Bound states of a network with seven attractive vertices and three leads

The wires are AB, AC, AD, CE, DF, FG, FI, GH, HI of length 1. Half-infinite leads start at B, D and F. A continuous ψ has the energy ∫ψ′² + Σαψ(vertex)², with α = −1 at A, B, C, F, G, H and I; α = 0 at D and E. Count the levels λ = −κ² below the continuum, and bound them.

Bounds on λ and κ are rounded outwards (lower ones down, upper ones up), and for the supersolution κ coth κℓ is rounded down and κ/sinh κℓ up. Percentages and factors come from the printed bounds, and are rounded up.

For given vertex values, named after the vertices, the least energy is approached with ψ linear on the wires and nearly constant on the leads:

2A² + C² + 2D² + E² + 2F² + G² + H² + I² − 2AB − 2AC − 2AD − 2CE − 2DF − 2FG − 2FI − 2GH − 2HI
= (E − C)² + 2(D − A/2 − F/2)² + (G − F − H)² + (I − F − H)² − (H + 2F)² + (7/2)(F − A/7)² + (10/7)(A − 7B/10 − 7C/10)² − (7/10)(B + C)².

With two negative squares, there are exactly two negative levels. Only eight squares appear, so there is also a bounded solution at exactly zero energy.

Cutting every wire at its midpoint lowers all levels, and forcing ψ = 0 at a vertex's neighbours raises the lowest. Either way, each attractive vertex is left at the centre of a star, whose κ solves one equation.

vertex | cut star | pinned star
A | κ[3 tanh(κ/2)] = 1, κ ≤ 0.84 | unbound: Σ1/ℓ = 3 ≥ 1
B | κ[1 + tanh(κ/2)] = 1, κ ≤ 0.739 | unbound: Σ1/ℓ = 1 ≥ 1
C, G, H, I | κ[2 tanh(κ/2)] = 1, κ ≤ 1.044 | unbound: Σ1/ℓ = 2 ≥ 1
F | κ[1 + 3 tanh(κ/2)] = 1, κ ≤ 0.553 | unbound: Σ1/ℓ = 3 ≥ 1

So λ₁ ≥ −1.09. No pinned star binds, though the network does.

For given vertex values, the least energy plus κ²∫ψ² is a quadratic form. Its matrix Q has the diagonal α + κ×(leads) + Σκ coth κℓ and the off-diagonals −κ/sinh κℓ. At κ = 0.89, (κ coth κℓ, κ/sinh κℓ) is (1.251, 0.880) for ℓ = 1. Rounded down and applied to (14, 11, 15, 16, 11, 45, 85, 100, 85), Q gives

A: 2.753×14 − 0.880×(11 + 15 + 16) = 1.582
B: 1.141×11 − 0.880×14 = 0.231
C: 1.502×15 − 0.880×(14 + 11) = 0.53
D: 3.392×16 − 0.880×(14 + 45) = 2.352
E: 1.251×11 − 0.880×15 = 0.561
F: 3.643×45 − 0.880×(16 + 85 + 85) = 0.255
G: 1.502×85 − 0.880×(45 + 100) = 0.07
H: 1.502×100 − 0.880×(85 + 85) = 0.6
I: 1.502×85 − 0.880×(45 + 100) = 0.07

Such a positive vector with no negative row (a supersolution) makes Q positive semidefinite, so λ₁ ≥ −0.7921. In general Q has one negative pivot for each level below −κ². Take the pivots from A to I.

At κ = 0.886 they are 2.75, 0.853, 1.12, 2.88, 0.529, 3.35, 1.27, 0.886, 0.0011, and at 0.885 the negative one is I's −0.0052, so −0.7850 ≤ λ₁ ≤ −0.7832.
At κ = 0.734 they are 2.52, 0.575, 0.822, 2.22, −0.00043, 137, 1.34, 0.722, 0.169, and at 0.733 the negative ones are E's −0.0063 and I's −0.076, so −0.5388 ≤ λ₂ ≤ −0.5372.

Against those upper bounds, κ² of the deepest cut stars overstates the binding energies by at most 40% and a factor of 2.1, and the supersolution, with κ set just above the numerical ground state's, overstates the first by at most 1.2%.